Classical Heisenberg spins on the centred rectangular lattice, with J₁ and J₄

The infinite centred rectangular lattice consists of the integer points (x, y) with x + y even, with metric R² = x² + 2y². Each site has a classical unit vector S in three dimensions, and H = Σ J Sᵢ·Sⱼ, counting each pair once, with couplings labelled by symmetry class.

class | R² | example | pairs per site
1 | 3 | (0,0) to (1,1) | 2
4 | 11 | (0,0) to (3,1) | 2

Bound the ground-state energy per site, E₀, for (J₁, J₄) = (10, −1), (2, −1), (10, −3) and (−5, 2).

Decimal bounds are rounded outwards (lower ones down, upper ones up). Gaps come from the printed bounds.

The Luttinger–Tisza method relaxes |S| = 1 on every site to ⟨|S|²⟩ = 1 on average. The energy is then a quadratic form in Fourier modes, so E₀ ≥ min λ(k), where λ is Λ = ½ Σ J e^(ik·r), summed over the separations r. Here k·r = ux + vy.
Λ = 2J₁ cos u cos v + 2J₄ cos 3u cos v

Symmetric points of the zone give:
k₁ = (0°, 0°): 2J₁ + 2J₄
k₂ = (90°, 90°): 0
k₃ = (0°, 180°): −2J₁ − 2J₄

For (10, −1), in terms of each class's mean C = ⟨Sᵢ·Sⱼ⟩, the energy per site is E = 20C₁ − 2C₄ ≥ −22. A squared sum of the spins a, b, c, … of a cluster is never negative, and averaging it over the cluster's symmetry images constrains these means. Brackets give the classes of its pairs. Elaborate squares can do better than simple ones, but are listed only where they match the best bound from λ.
On the triangle a (−2,0), b (0,0), c (1,1) [bc in class 1; ab in a further class 2, with R² = 4; ac in 4], ⟨|3b + 2c − a|²⟩ = 14 + 12C₁ − 4C₄ − 6C₂, so 7 + 6C₁ − 2C₄ − 3C₂ ≥ 0. On the triangle a (1,−1), b (0,0), c (3,1) [ab in 1; bc in 4; ac in a further class 5, with R² = 12], ⟨|3a + 2b − c|²⟩ = 14 + 12C₁ − 4C₄ − 6C₅, so 7 + 6C₁ − 2C₄ − 3C₅ ≥ 0. On a (−1,−1), b (0,0), c (2,0), d (1,1) [ab, bd, cd in 1; bc in 2; ac in 4; ad in 5], ⟨|a + 3b + c + 3d|²⟩ = 20 + 30C₁ + 2C₄ + 6C₂ + 6C₅, so 10 + 15C₁ + C₄ + 3C₂ + 3C₅ ≥ 0. Adding these three cancels C₂ and C₅ and leaves 24 + 27C₁ − 3C₄ ≥ 0, or L₁ = 8 + 9C₁ − C₄ ≥ 0. So E + 18 = 2L₁ + 2(1 + C₁) ≥ 0.
In floating point, λ = 18, 0, −18 at the symmetric points. The least found is −18, at k₃.
Collinear spins at azimuth k·r on the site at r, with k = (0°, 180°), all at polar angle 90° (as whenever none is given), have C = (−1, −1) and E = −18. So E₀ = −18. Relative to the size of the upper bound, the gaps were 22% (bonds) and 0 (squares). The lower bound used only ⟨|S|²⟩ = 1, so it holds for every mode. The uniform mode has eigenvalue 18, so at magnetization M, E ≥ −18 + 36M², and a field h ≥ 72, which adds −hM, saturates the spins.

For (2, −1), E = 4C₁ − 2C₄ ≥ −6. Better, E + 46/9 = (4/9)L₁ + (14/9)(1 − C₄) ≥ 0.
Here λ = 2, 0, −2 at the symmetric points. A numerical search suggests the line k = (q, 0). Along it, with t = cos q, λ = −8t³ + 10t, which is least at t = −0.6455. The least found is −4.3033, at k = (130.2°, 0°). A grid of N steps along each reciprocal period misses at most B(2π/N)²/8, where B sums bounds on Λ's second derivatives in those phases. With B = 14, the grids N = 8, 64, 8192 (refined only where needed, in interval arithmetic) have the least λ = −4.2426, −4.3014, −4.3033, and so prove E₀ ≥ −5.4, −4.319, −4.3034.
Coplanar spins with k = (130.2°, 0°) have C = (−0.64546, 0.86074) and E ≤ −4.3033. So −4.3034 ≤ E₀ ≤ −4.3033. The gaps were 39% (bonds), 19% (squares) and 0.0023% (Luttinger–Tisza, all from the grid and rounding).

For (10, −3), E = 20C₁ − 6C₄ ≥ −26. Better, E + 194/9 = (20/9)L₁ + (34/9)(1 − C₄) ≥ 0.
Here λ = 14, 0, −14 at the symmetric points. A numerical search suggests the line k = (q, 180°). Along it, with t = cos q, λ = 24t³ − 38t, which is least at t = 0.7265. The least found is −18.4042, at k = (43.4°, 180°). With B = 50, the grids N = 8, 64, 8192 have the least λ = −18.3848, −18.3848, −18.4042, and so prove E₀ ≥ −22.3, −18.446, −18.4043.
Coplanar spins with k = (43.4°, 180°) have C = (−0.726575, 0.645458) and E ≤ −18.4042. So −18.4043 ≤ E₀ ≤ −18.4042. The gaps were 41% (bonds), 17% (squares) and 0.00054% (Luttinger–Tisza, all from the grid and rounding).

For (−5, 2), E = −10C₁ + 4C₄ ≥ −14.
Here λ = −6, 0, 6 at the symmetric points. A numerical search suggests the line k = (q, 0). Along it, with t = cos q, λ = 16t³ − 22t, which is least at t = 0.6770. The least found is −9.9294, at k = (47.4°, 0°). With B = 30, the grids N = 8, 64, 8192 have the least λ = −9.8995, −9.9165, −9.92938, and so prove E₀ ≥ −12.3, −9.953, −9.9294.
Coplanar spins with k = (47.4°, 0°) have C = (0.676876, −0.790155) and E ≤ −9.9293. So −9.9294 ≤ E₀ ≤ −9.9293. The gaps were 41% (bonds) and 0.0010% (Luttinger–Tisza, all from the grid and rounding).